Bazley's bounds for two electrons on a sphere, with truncated Coulomb repulsion

Two electrons on the surface of a sphere in ℝ³ have H = −½(∇₁² + ∇₂²) + V, with V = 2/(0.5 + r) along the chord r, for unit radius. E is the lowest level of symmetry ¹Fᵉ, whose states are functions of r times (ζ₁z₂ − ζ₂z₁)(ζ₁² − ζ₂²), with ζ = x + iy.

Bounds are rounded outwards (lower ones down, upper ones up). Gaps come from the printed numbers.

Write the state as f(r) times the free state with orbital momenta 1 and 3. On f, H = 7 + K + V, and means ⟨…⟩ have the weight r⁵(4 − r²)² on [0, 2]. Here Krᵏ = ¼k(k + 10) rᵏ − k(k + 4) rᵏ⁻², so Kr² = −12 + 6r² and Kr⁴ = −32r² + 14r⁴. ⟨Krᵏ⟩ = 0 and ⟨r⟩ = 320/231 give ⟨r²⟩ = 2, ⟨r³⟩ = 1280/429, ⟨r⁴⟩ = 32/7, ⟨r⁵⟩ = 1024/143, ⟨r⁶⟩ = 80/7, ⟨r⁷⟩ = 4096/221, ⟨r⁸⟩ = 640/21 and ⟨r⁹⟩ = 16384/323.

K has eigenfunctions f₀ = 1, f₁ = 1 − (1/2)r² and f₂ = 1 − (7/6)r² + (7/24)r⁴, at 0, 6 and 14, and ⟨f₁²⟩ = ⟨1 − r² + (1/4)r⁴⟩ = 1 − 2 + 8/7 = 1/7 and ⟨f₂²⟩ = ⟨1 − (7/3)r² + (35/18)r⁴ − (49/72)r⁶ + (49/576)r⁸⟩ = 1 − 14/3 + 80/9 − 70/9 + 70/27 = 1/27. If P projects on the first n, Schwarz's inequality gives Bazley's V ≥ P(PV⁻¹P)⁻¹P. K plus this smaller operator is an n × n matrix with all other levels untouched, so its levels are lower bounds. V⁻¹ = (0.5 + r)/2 needs
⟨f₀|0.5 + r|f₀⟩ = ⟨1/2 + r⟩ = 1/2 + 320/231 = 871/462
⟨f₀|0.5 + r|f₁⟩ = ⟨1/2 + r − (1/4)r² − (1/2)r³⟩ = 1/2 + 320/231 − 1/2 − 640/429 = −320/3003
⟨f₁|0.5 + r|f₁⟩ = ⟨1/2 + r − (1/2)r² − r³ + (1/8)r⁴ + (1/4)r⁵⟩ = 527/2002
⟨f₀|0.5 + r|f₂⟩ = ⟨1/2 + r − (7/12)r² − (7/6)r³ + (7/48)r⁴ + (7/24)r⁵⟩ = −64/9009
⟨f₁|0.5 + r|f₂⟩ = ⟨1/2 + r − (5/6)r² − (5/3)r³ + (7/16)r⁴ + (7/8)r⁵ − (7/96)r⁶ − (7/48)r⁷⟩ = −3776/153153
⟨f₂|0.5 + r|f₂⟩ = ⟨1/2 + r − (7/6)r² − (7/3)r³ + (35/36)r⁴ + (35/18)r⁵ − (49/144)r⁶ − (49/72)r⁷ + (49/1152)r⁸ + (49/576)r⁹⟩ = 1177723/17459442.
Normalized, V⁻¹ ≈ [[0.9426, −0.1410, −0.01846], [−0.1410, 0.9213, −0.1695], [−0.01846, −0.1695, 0.9106]], which is inverted before rounding.
n = 1 gives the level 2/(871/462) ≈ 1.061 < 6, so E − 7 ≥ 1.060.
For n = 2, inverting and adding K gives [[1.086, 0.166], [0.166, 7.111]], with lowest eigenvalue 4.0985 − √(3.0125² + 0.166²) ≈ 1.081 < 14, so E − 7 ≥ 1.081.
For n = 3, inverting and adding K gives [[1.08834, 0.17662, 0.05493], [0.17662, 7.15253, 0.21807], [0.05493, 0.21807, 15.13983]], with lowest eigenvalue 1.083 < 24, so E − 7 ≥ 1.083.

Rayleigh–Ritz in the same functions gives upper bounds. Here are the bounds on E − 7, with gaps relative to V's shift of this level, about 1.08.
n | lower | upper | gap
1 | 1.060 | 1.090 | 2.8%
2 | 1.0811 | 1.0838 | 0.25%
4 | 1.08337 | 1.08351 | 0.013%
8 | 1.0835005 | 1.0835039 | 0.00031%
16 | 1.083503717 | 1.083503755 | 3.5×10⁻⁶%
32 | 1.08350375383 | 1.08350375408 | 2.3×10⁻⁸%
Altogether 8.08350375383 ≤ E ≤ 8.08350375408.